One electron on the bare nuclei of C₃H₅F (SMILES FC1CC1)

The 9 nuclei of C₃H₅F are fixed by this idealized Z-matrix, in bohr and degrees:
F1
C2 F1 2.6
C3 C2 2.85 F1 117
C4 C3 2.85 C2 60 F1 107
H5 C2 2.05 F1 111.5 C3 −146
H6 C3 2.05 C2 118 C4 108
H7 C3 2.05 C2 117.5 C4 −108
H8 C4 2.05 C2 117.5 C3 108
H9 C4 2.05 C2 118 C3 −108
One nonrelativistic electron in ℝ³ has H = −½Δ − Σ Zᵢ/rᵢ in atomic units. We enclose the deepest levels of this ion, C₃H₅F³¹⁺.

Bounds are rounded outwards (lower ones down, upper ones up). Percentages come from the printed numbers.

Near a nucleus Z, the other 8 attract by Φ + U₁ + U₂ + …, where the multipole Uₗ has the angular mean square (Mₗrˡ)²/(2l+1), so M₁ is the field. Its 1s level should be near e = −Z²/2 − Φ. Distances are shown rounded, but all sums use them unrounded.
F1: Φ = 6/2.6 + 2×6/4.65 + 1/3.86 + 2×1/6.36 + 1/5.002 + 1/4.999 ≈ 5.864, so e ≈ −46.364. The fields, 0.89 from C2, 0.28 from C4, 0.28 from C3, 0.067 from H5 and 4 more, combine to M₁ = 1.53; M₂ = 0.430 and M₃ = 0.138.
C2: Φ = 9/2.6 + 2×6/2.85 + 1/2.05 + 2×1/4.22 + 2×1/4.21 ≈ 9.109, so e ≈ −27.109. The fields, 1.3 from F1, 0.74 from C3, 0.74 from C4, 0.24 from H5 and 4 more, combine to M₁ = 1.12; M₂ = 0.499 and M₃ = 0.320.
C3: Φ = 9/4.65 + 2×6/2.85 + 1/4.29 + 2×1/2.05 + 2×1/4.22 ≈ 7.829, so e ≈ −25.829. The fields, 0.74 from C2, 0.74 from C4, 0.42 from F1, 0.24 from H6 and 4 more, combine to M₁ = 1.45; M₂ = 0.346 and M₃ = 0.193.
C4: Φ = 9/4.65 + 2×6/2.85 + 1/4.29 + 2×1/4.22 + 2×1/2.05 ≈ 7.830, so e ≈ −25.830. The fields, 0.74 from C2, 0.74 from C3, 0.42 from F1, 0.24 from H8 and 4 more, combine to M₁ = 1.45; M₂ = 0.346 and M₃ = 0.193.

Cutting space into disjoint balls and their exterior, with Neumann conditions, lowers every level. For a nucleus alone in a ball of radius d, the slopes of hydrogen's regular s and p solutions at Zd give floors, in units of Z²: F (d = 1.2) has its first two levels above −0.501×81 and −0.136×81; C (d = 0.9) has its first two levels above −0.504×36 and −0.183×36; H (d = 0.6) has no level under −2.557. In C2's ball the others attract by at most Σ Z/(distance − 0.9) ≈ 9/1.7 + 2×6/1.95 + 1/1.15 + 2×1/3.32 + 2×1/3.31, which rounds up to 13.6. The exterior's potential is harmonic, so it is lowest on some ball's surface. For each ball, here are that attraction, the floors under its first two levels, and the floor under the potential on its surface.
ball | others | first | second | surface
F1 | 9.1 | −49.7 | −20.2 | −16.6
C2 | 13.6 | −31.8 | −20.2 | −20.3
C3, C4 | 11.2 | −29.4 | −17.8 | −17.9
H5 (the worst H) | 11.0 | −13.6 | – | −12.7
So at most 4 levels lie under ρ = −20.3, set by C2's surface, and the ground energy is at least −49.7, against −512 for the united atom.

With that count, Temple's lower bound lies about σ²/(−20.3 − e) under the energy of a trial function with variance σ². A plain 1s has σ² ≈ M₁²/Z² + 9M₂²/2Z⁴ + 45M₃²/Z⁶. The factor 1 + Σ Uₗ(1/(lZ²) + r/((l+1)Z)), over l ≤ L, cancels those multipoles and gains about 9M₁²/4Z⁴ + 15M₂²/2Z⁶ + 525M₃²/8Z⁸.
F1: σ² ≈ 1.53²/81 + 0.430²/1458 + 0.138²/11810 ≈ 0.029, and with every remainder bounded it is at most 0.029, costing 0.029/26.1 = 0.0011. Polarizing gains 0.00080 + 2.6×10⁻⁶ + 2.9×10⁻⁸, and leaves σ² ≤ 0.00017, 7.2×10⁻⁶, 5.0×10⁻⁶ for L = 1, 2, 3.
C2: σ² ≈ 1.12²/36 + 0.499²/288 + 0.320²/1037 ≈ 0.036, and with every remainder bounded it is at most 0.037, costing 0.037/6.81 = 0.0054. Polarizing gains 0.0022 + 4.0×10⁻⁵ + 4.0×10⁻⁶, and leaves σ² ≤ 0.0011, 0.00019, 5.5×10⁻⁵ for L = 1, 2, 3.
C3: σ² ≈ 1.45²/36 + 0.346²/288 + 0.193²/1037 ≈ 0.059, and with every remainder bounded it is at most 0.060, costing 0.060/5.53 = 0.011. Polarizing gains 0.0037 + 1.9×10⁻⁵ + 1.5×10⁻⁶, and leaves σ² ≤ 0.00088, 0.00018, 0.00013 for L = 1, 2, 3.
C4: σ² ≈ 1.45²/36 + 0.346²/288 + 0.193²/1037 ≈ 0.059, and with every remainder bounded it is at most 0.060, costing 0.060/5.53 = 0.011. Polarizing gains 0.0037 + 1.9×10⁻⁵ + 1.5×10⁻⁶, and leaves σ² ≤ 0.00088, 0.00018, 0.00013 for L = 1, 2, 3.

Lehmann's method treats the 4 functions together: if (H−λ)(H−ρ) is negative on the span of m of them, m levels lie between λ and ρ. Terms between sites are bounded by Cauchy–Schwarz. This and Ritz's upper bounds take 0.5 s of interval arithmetic. The table has each level's enclosure without polarization, its widths before rounding as L grows, and the best enclosure.
level | near | L=0 | widths at L=1, 2, 3 | best | width/Φ
1 | F1 | [−46.3647, −46.3635] | 6×10⁻⁶, 2×10⁻⁷, 2×10⁻⁷ | [−46.3643425, −46.3643423] | 3×10⁻⁶%
2 | C2 | [−27.1143, −27.1088] | 0.0002, 3×10⁻⁵, 8×10⁻⁶ | [−27.111105, −27.111096] | 0.0001%
3 | C4 | [−25.842, −25.830] | 0.0004, 0.0002, 0.0003 | [−25.8341, −25.8337] | 0.005%
4 | C3 | [−25.840, −25.828] | 0.0004, 0.0002, 0.0003 | [−25.8328, −25.8325] | 0.004%

Only the rounding of the Z-matrix makes Φ differ within {C3, C4}, which symmetry would make equivalent. The C levels spread over at least 1.27, from C2 up to C3. To more digits C4's e is in [−25.8300710, −25.8300709], so level 3 lies between 0.00362 and 0.00403 below it. The balls' −49.7 was 7.2% too low.